# Squares that vanish on the high-spin state: the three half-filled orbitals of V(CH₃)₃⁻, taken as a quartet

V(CH₃)₃⁻, trigonal planar at the metal. Its heavy atoms lie in the xz plane. Bond lengths in Å: V–C2, V–C6, V–C10 2.13; C10–H12 1.10. We keep 3 electrons in 3 localized ROHF/def2-SVP orbitals of the quartet, and freeze the other 48. Half filled in the mean field: 1 = dxy(V), 2 = dyz(V), 3 = d(V).

H = Σ h_pq E_pq + ½ Σ (pq|rs) (E_pq E_rs − δ_qr E_ps), where E_pq = a†_p↑ a_q↑ + a†_p↓ a_q↓. It is defined by these rounded integrals, in millihartree, with h_pq = h_qp and (pq|rs) = (qp|rs) = (rs|pq). Any others are zero.
h11 = −1422, h22 = −1422, h33 = −1324, h13 = 1
(11|11) = 719, (11|22) = 663, (11|33) = 619, (22|22) = 719, (22|33) = 619, (33|33) = 604
(12|12) = 28, (13|13) = 19, (23|23) = 19
(22|13) = −1

Proved bounds are rounded outwards. Means, estimates and other approximate numbers below are rounded one at a time, so a list of them can miss its exact total in the last digit, and one that shows as zero may just be small.

The determinant |↑↑↑⟩, with every spin up, is the only one with its spin, so it is an exact eigenstate. Its energy is E₀ = −1422 − 1422 − 1324 + 663 + 619 + 619 − 28 − 19 − 19 = −2333. Is it the lowest state of 3 electrons, and by how much? The aim is to decide that by writing H − E₀ as a sum of squares |A|² = A†A with nothing left over.

Diagonalizing in floating point finds no lower state, so try to prove that there is none.

## Which squares can appear

The squares must add up to zero in this state, so each A must annihilate it. Write E12 for E_pq with p = 1 and q = 2, n1 = E11 and T12 = E12 + E21. The state has no singlet pair to remove and no room to add one, so P_pp = a_p↓ a_p↑ and P_pq = a_q↓ a_p↑ + a_p↓ a_q↑ annihilate it, and so do their adjoints. No electron can move either, so E_pq − δ_pq annihilates it too. Operators that remove a triplet pair don't, so the repulsion of triplet pairs has to be disposed of in some other way. Between the pairs pq and rs it is (pr|qs) − (ps|qr), with the lower triangle
12: 635
13: 0, 600
23: 1, 0, 600

## Cancelling the triplet repulsion

Each electron has two partners, so for any symmetric matrix λ we may subtract λ(1) + λ(2) from the repulsion of every pair if we add 2 λ to h. With three orbitals, λ has just as many elements as the triplet matrix, and cancels it exactly. The diagonal needs λ_pp + λ_qq = (pp|qq) − (pq|pq), and the rest λ_pq = (pq|rr) − (pr|rq), where r is the third orbital:
λ11 = 317.5, λ22 = 317.5, λ33 = 282.5, λ13 = −1

What remains is H − E₀ = Σ M_xy P_x†P_y + f. Between the pairs pq and rs, M is half of (pr|qs) + (ps|qr) for the shifted repulsion:
P11: 84
P22: 28, 84
P33: 19, 19, 39
P12: 0, 0, 0, 28
P13: 1, 0, 1, 0, 19
P23: 0, 0, 0, 0, 0, 19
The one-electron part f vanishes in the high-spin state. With its highest level taken as zero, it is
f = 56 − 28 n1 − 28 n2 − T13

## Paying for the one-electron part

Let N_s = Σ |P_pp|² + ½ Σ_{p<q} |P_pq|² count the singlet pairs. It equals (3.75 − S(S + 1))/2 for total spin S, and so does the same sum for the adjoints. Call the margin of a matrix the largest γ for which its quadratic form is still a sum of squares after subtracting γ N_s. It is the lowest eigenvalue between normalized pairs, which we round down and check exactly. M has the margin 30, but f favours pairing the electrons in its lowest eigenvectors, and has to be paid for first.

The squares of the adjoints supply one-electron terms. For different p, q and r,
P_pp P_pp† − P_pp† P_pp = 1 − n_p
P_pq P_pq† − P_pq† P_pq = 2 − n_p − n_q
P_pq P_pp† − P_pp† P_pq = −E_pq
P_rq P_rp† − P_rp† P_rq = −E_pq
So look for a symmetric Q with Σ Q_xy (P_y P_x† − P_x† P_y) = f, up to a multiple of the fixed number of electrons. Then what remains is Σ Q_xy P_y P_x† + Σ (M − Q)_xy P_x†P_y. The simplest solution pays for each level with its own P_pp, and for each hop with the P_pp of the lower of its two orbitals:
Q(P11, P11) = 28, Q(P22, P22) = 28, Q(P11, P13) = 1
Q has the margin −0.1 and M − Q has 26.3, so H − E₀ ≥ 26.2 N_s.

There are more unknowns than equations, so the other pairs can share the load. A numerical search for the largest total margin reaches about 30.0 (computed, not proved), and its rounded Q is
Q(P11, P11) = 17, Q(P22, P22) = 17, Q(P33, P33) = 2, Q(P12, P12) = 13, Q(P11, P33) = 4, Q(P11, P13) = 1, Q(P22, P33) = 4
Q has the margin −0.4 and M − Q has 29.8, so H − E₀ ≥ 29.4 N_s.

## Result

So it is proved that the multiplet with S = 3/2 is the only ground state of this Hamiltonian, as Hund's first rule would suggest, with the energy −2333 exactly, and that every other spin lies above it by at least the amount in the table. Only these orbitals take part, and they were optimized for one spin, so this doesn't settle the molecule's own spin.
The last column comes from diagonalizing in floating point, and isn't part of the proof.

| S | N_s | lower bound on its energy minus E₀ | computed |
| --- | --- | --- | --- |
| 1/2 | 1.5 | 44.1 | 57.0 |

# The same method for the three half-filled orbitals of V(CH₃)₃⁻ with its V–C2, V–C6 and V–C10 bonds stretched to 2.40 Å, taken as a quartet

V(CH₃)₃⁻, trigonal planar at the metal, with its V–C2, V–C6 and V–C10 bonds stretched from 2.13 to 2.40 Å. Its heavy atoms lie in the xz plane. Bond lengths in Å: C10–H12 1.10. We keep 3 electrons in 3 localized ROHF/def2-SVP orbitals of the quartet, and freeze the other 48. Half filled in the mean field: 1 = dxy(V), 2 = dyz(V), 3 = d(V).

H = Σ h_pq E_pq + ½ Σ (pq|rs) (E_pq E_rs − δ_qr E_ps), where E_pq = a†_p↑ a_q↑ + a†_p↓ a_q↓. It is defined by these rounded integrals, in millihartree, with h_pq = h_qp and (pq|rs) = (qp|rs) = (rs|pq). Any others are zero.
h11 = −1520, h22 = −1520, h33 = −1467
(11|11) = 731, (11|22) = 675, (11|33) = 658, (22|22) = 731, (22|33) = 658, (33|33) = 667
(12|12) = 28, (13|13) = 20, (23|23) = 20

The determinant |↑↑↑⟩, with every spin up, is the only one with its spin, so it is an exact eigenstate. Its energy is E₀ = −1520 − 1520 − 1467 + 675 + 658 + 658 − 28 − 20 − 20 = −2584. Is it the lowest state of 3 electrons, and by how much? The aim is to decide that by writing H − E₀ as a sum of squares |A|² = A†A with nothing left over.

Diagonalizing in floating point finds no lower state, so try to prove that there is none.

## Which squares can appear

The state has no singlet pair to remove and no room to add one, so P_pp = a_p↓ a_p↑ and P_pq = a_q↓ a_p↑ + a_p↓ a_q↑ annihilate it, and so do their adjoints. Operators that remove a triplet pair don't, so the repulsion of triplet pairs has to be disposed of in some other way. Between the pairs pq and rs it is (pr|qs) − (ps|qr), with the lower triangle
12: 647
13: 0, 638
23: 0, 0, 638

## Cancelling the triplet repulsion

Each electron has two partners, so for any symmetric matrix λ we may subtract λ(1) + λ(2) from the repulsion of every pair if we add 2 λ to h. The diagonal needs λ_pp + λ_qq = (pp|qq) − (pq|pq), and the rest λ_pq = (pq|rr) − (pr|rq), where r is the third orbital:
λ11 = 323.5, λ22 = 323.5, λ33 = 314.5

What remains is H − E₀ = Σ M_xy P_x†P_y + f. Between the pairs pq and rs, M is half of (pr|qs) + (ps|qr) for the shifted repulsion:
P11: 84
P22: 28, 84
P33: 20, 20, 38
P12: 0, 0, 0, 28
P13: 0, 0, 0, 0, 20
P23: 0, 0, 0, 0, 0, 20
The one-electron part f vanishes in the high-spin state. With its highest level taken as zero, it is
f = 70 − 35 n1 − 35 n2

## Paying for the one-electron part

Let N_s = Σ |P_pp|² + ½ Σ_{p<q} |P_pq|² count the singlet pairs. It equals (3.75 − S(S + 1))/2 for total spin S, and so does the same sum for the adjoints. M has the margin 28.4, but f favours pairing the electrons in its lowest eigenvectors, and has to be paid for first.

The simplest solution pays for each level with its own P_pp, and for each hop with the P_pp of the lower of its two orbitals:
Q(P11, P11) = 35, Q(P22, P22) = 35
Q has the margin 0 and M − Q has 21, so H − E₀ ≥ 21 N_s.

A numerical search for the largest total margin reaches about 28.4 (computed, not proved), and its rounded Q is
Q(P11, P11) = 24, Q(P22, P22) = 24, Q(P33, P33) = 3, Q(P12, P12) = 14, Q(P11, P33) = 6, Q(P22, P33) = 6
Q has the margin 0 and M − Q has 28, so H − E₀ ≥ 28 N_s.

## Result

So it is proved that the multiplet with S = 3/2 is the only ground state of this Hamiltonian, as Hund's first rule would suggest, with the energy −2584 exactly, and that every other spin lies above it by at least the amount in the table. Only these orbitals take part, and they were optimized for one spin, so this doesn't settle the molecule's own spin.
The last column comes from diagonalizing in floating point, and isn't part of the proof.

| S | N_s | lower bound on its energy minus E₀ | computed |
| --- | --- | --- | --- |
| 1/2 | 1.5 | 42 | 60.0 |

# The same method for the three half-filled orbitals of V(CH₃)₃⁻ with its V–C2, V–C6 and V–C10 bonds stretched to 3.30 Å, taken as a quartet

V(CH₃)₃⁻, trigonal planar at the metal, with its V–C2, V–C6 and V–C10 bonds stretched from 2.13 to 3.30 Å. Its heavy atoms lie in the xz plane. Bond lengths in Å: C10–H12 1.10. We keep 3 electrons in 3 localized ROHF/def2-SVP orbitals of the quartet, and freeze the other 48. Half filled in the mean field: 1 = dxy(V), 2 = dyz(V), 3 = d(V).

H = Σ h_pq E_pq + ½ Σ (pq|rs) (E_pq E_rs − δ_qr E_ps), where E_pq = a†_p↑ a_q↑ + a†_p↓ a_q↓. It is defined by these rounded integrals, in millihartree, with h_pq = h_qp and (pq|rs) = (qp|rs) = (rs|pq). Any others are zero.
h11 = −1712, h22 = −1712, h33 = −1700
(11|11) = 748, (11|22) = 690, (11|33) = 699, (22|22) = 748, (22|33) = 699, (33|33) = 733
(12|12) = 29, (13|13) = 22, (23|23) = 22

The determinant |↑↑↑⟩, with every spin up, is the only one with its spin, so it is an exact eigenstate. Its energy is E₀ = −1712 − 1712 − 1700 + 690 + 699 + 699 − 29 − 22 − 22 = −3109. Is it the lowest state of 3 electrons, and by how much? The aim is to decide that by writing H − E₀ as a sum of squares |A|² = A†A with nothing left over.

Diagonalizing in floating point finds no lower state, so try to prove that there is none.

## Which squares can appear

The state has no singlet pair to remove and no room to add one, so P_pp = a_p↓ a_p↑ and P_pq = a_q↓ a_p↑ + a_p↓ a_q↑ annihilate it, and so do their adjoints. Operators that remove a triplet pair don't, so the repulsion of triplet pairs has to be disposed of in some other way. Between the pairs pq and rs it is (pr|qs) − (ps|qr), with the lower triangle
12: 661
13: 0, 677
23: 0, 0, 677

## Cancelling the triplet repulsion

Each electron has two partners, so for any symmetric matrix λ we may subtract λ(1) + λ(2) from the repulsion of every pair if we add 2 λ to h. The diagonal needs λ_pp + λ_qq = (pp|qq) − (pq|pq), and the rest λ_pq = (pq|rr) − (pr|rq), where r is the third orbital:
λ11 = 330.5, λ22 = 330.5, λ33 = 346.5

What remains is H − E₀ = Σ M_xy P_x†P_y + f. Between the pairs pq and rs, M is half of (pr|qs) + (ps|qr) for the shifted repulsion:
P11: 87
P22: 29, 87
P33: 22, 22, 40
P12: 0, 0, 0, 29
P13: 0, 0, 0, 0, 22
P23: 0, 0, 0, 0, 0, 22
The one-electron part f vanishes in the high-spin state. With its highest level taken as zero, it is
f = 88 − 44 n1 − 44 n2

## Paying for the one-electron part

Let N_s = Σ |P_pp|² + ½ Σ_{p<q} |P_pq|² count the singlet pairs. It equals (3.75 − S(S + 1))/2 for total spin S, and so does the same sum for the adjoints. M has the margin 28.8, but f favours pairing the electrons in its lowest eigenvectors, and has to be paid for first.

The simplest solution pays for each level with its own P_pp, and for each hop with the P_pp of the lower of its two orbitals:
Q(P11, P11) = 44, Q(P22, P22) = 44
Q has the margin 0 and M − Q has 14, so H − E₀ ≥ 14 N_s.

A numerical search for the largest total margin reaches about 28.9 (computed, not proved), and its rounded Q is
Q(P11, P11) = 34, Q(P22, P22) = 34, Q(P33, P33) = 5, Q(P12, P12) = 15, Q(P11, P22) = 5, Q(P11, P33) = 10, Q(P22, P33) = 10
Q has the margin −0.2 and M − Q has 28, so H − E₀ ≥ 27.8 N_s.

## Result

So it is proved that the multiplet with S = 3/2 is the only ground state of this Hamiltonian, as Hund's first rule would suggest, with the energy −3109 exactly, and that every other spin lies above it by at least the amount in the table. Only these orbitals take part, and they were optimized for one spin, so this doesn't settle the molecule's own spin.
The last column comes from diagonalizing in floating point, and isn't part of the proof.

| S | N_s | lower bound on its energy minus E₀ | computed |
| --- | --- | --- | --- |
| 1/2 | 1.5 | 41.7 | 61.2 |